A four-state model of the dipole moment μ_z of triplet HOO⁺, bounded by hand

HOO⁺ lies in the yz plane, with z pointing from O to O′ and H on the +y side. It has O–H = 1.03 Å, O–O′ = 1.22 Å and ∠HOO′ = 117°. Take the Coulomb Hamiltonian Ĥ of 10 electrons (6 more are frozen) in 8 orbitals: 4a′² 5a′² 6a′² 1a″² 7a′¹ 2a″¹ of Hartree–Fock (ROHF) in cc-pVDZ, and the 2 virtual combinations closest to the STO-3G space. A is the dipole moment μ_z, Σqz over all charges q, about the centre of nuclear charge (in D).

Keep only the ROHF determinant Φ and the normalized parts 5a′ 1a″ → 2a″ 9a′ of ĤΦ, 1a″ → 2a″ of AΦ and 6a′ 1a″ → 7a′ 2a″ of ĤΦ. In that order, rounding defines a finite model. With rows separated by semicolons, the energy above Φ's, in 0.01 Eh, is
H = [0, 16, 0, 9; 16, 132, −12, 9; 0, −12, 32, −6; 9, 9, −6, 82],
and A = −0.891 + 0.1B, with
B = [0, 0, 28, 0; 0, −8, 19, 0; 28, 19, −19, 18; 0, 0, 18, −57].
Enclose ⟨B⟩ in the lowest eigenvector ψ of H, whose eigenvalue is E₀. Bounds are rounded outwards.

The bounds on s² and 2sΔ, and the second proof's energy U, are rounded up before they are used. Widths and the percentage come from the printed numbers.

Without its first row and column, H has Gershgorin discs that start at 132 − 12 − 9 = 111, 32 − 12 − 6 = 14 and 82 − 9 − 6 = 67. By interlacing, its second eigenvalue is at least β = 14. The discs of B give −84 ≤ B ≤ 46. A trial vector with mean energy U and variance σ² is within an angle of ψ whose sine s obeys s² ≤ σ²/(σ² + (β − U)²). If B has mean b and variance Δ² in it, splitting ψ along and across it gives b − 2sΔ − s²(b + 84) ≤ ⟨B⟩ ≤ b + 2sΔ + s²(46 − b).

Φ itself has U = b = 0, σ² = 16² + 9² = 337 and Δ² = 28² = 784. So s² ≤ 337/(337 + 14²) ≈ 0.633, 2sΔ ≤ 44.6, and ⟨B⟩ lies in [−98, 74].

First-order perturbation theory gives (1, −16/132, 0/32, −9/82), and 20 times that rounds to v = (20, −2, 0, −2). Then v·v = 408, Hv = (−50, 38, 36, −2) and Bv = (0, 16, 486, 114), so U = −1072/408 ≈ −2.62745, σ² = 5244/408 − U² ≈ 5.9494, b = −260/408 ≈ −0.637 and Δ² = 249448/408 − b² ≈ 611.0. So s² ≤ 5.9494/(5.9494 + 16.627²) ≈ 0.0211, 2sΔ ≤ 7.19, and ⟨B⟩ lies in [−10, 8].

Correcting each entry but the first by its residual over H_ii − U gives (20, −2 − 32.7/134.6, −36/34.6, −2 + 7.3/84.6), and 5 times that rounds to v = (100, −11, −5, −10). Then v·v = 10246, Hv = (−266, 118, 32, 11) and Bv = (−140, −7, 2506, 480), so U = −28168/10246 ≈ −2.749170, σ² = 85825/10246 − U² ≈ 0.81850, b = −31253/10246 ≈ −3.050 and Δ² = 6530085/10246 − b² ≈ 628.0. So s² ≤ 0.81850/(0.81850 + 16.749²) ≈ 0.00291, 2sΔ ≤ 2.71, and ⟨B⟩ lies in [−6.0, −0.1].

A second proof needs no gap. If H + λB − L is positive, its mean in ψ gives λ⟨B⟩ ≥ L − E₀ ≥ L − U, with U = −2.7491 from the last v. Each L is just under the lowest eigenvalue of H + λB, found numerically, at the best of 12 round λ of each sign. For λ = 0.02 and L = −2.8323 that matrix is [2.8323, 16, 0.56, 9; 16, 134.6723, −11.62, 9; 0.56, −11.62, 34.4523, −5.64; 9, 9, −5.64, 83.6923]. Eliminating from the last row up, exactly but shown rounded, leaves [1.86447, 15.03217, 1.16651; 15.03217, 133.70447, −11.01349; 1.16651, −11.01349, 34.07222], then [1.82453, 15.40923; 15.40923, 130.14447], and finally 1.82453 − 15.40923²/130.14447 ≈ 6×10⁻⁵. All pivots are positive, so ⟨B⟩ ≥ (−2.8323 + 2.7491)/0.02 = −4.16.

For λ = −0.02 and L = −2.6969 that matrix is [2.6969, 16, −0.56, 9; 16, 134.8569, −12.38, 9; −0.56, −12.38, 35.0769, −6.36; 9, 9, −6.36, 85.8369]. Eliminating from the last row up, exactly but shown rounded, leaves [1.75325, 15.05635, 0.10685; 15.05635, 133.91325, −11.71315; 0.10685, −11.71315, 34.60566], then [1.75292, 15.09251; 15.09251, 129.94864], and finally 1.75292 − 15.09251²/129.94864 ≈ 4×10⁻⁵. All pivots are positive, so ⟨B⟩ ≤ (−2.6969 + 2.7491)/(−0.02) = −2.61.

The second proof's interval is 3.8 times narrower than the first proof's best. Together they put ⟨B⟩ in [−4.16, −2.61], and this model's ⟨A⟩ in [−1.307, −1.152] D. Diagonalization (uncertified) gives E₀ = −2.7571, a second eigenvalue of 30.3 against β = 14, and ⟨B⟩ = −3.383, of whose size the width is 46%. With all ³A″ states of these orbitals, ⟨A⟩ would be −1.23; the bounds cover neither the truncation nor the rounding.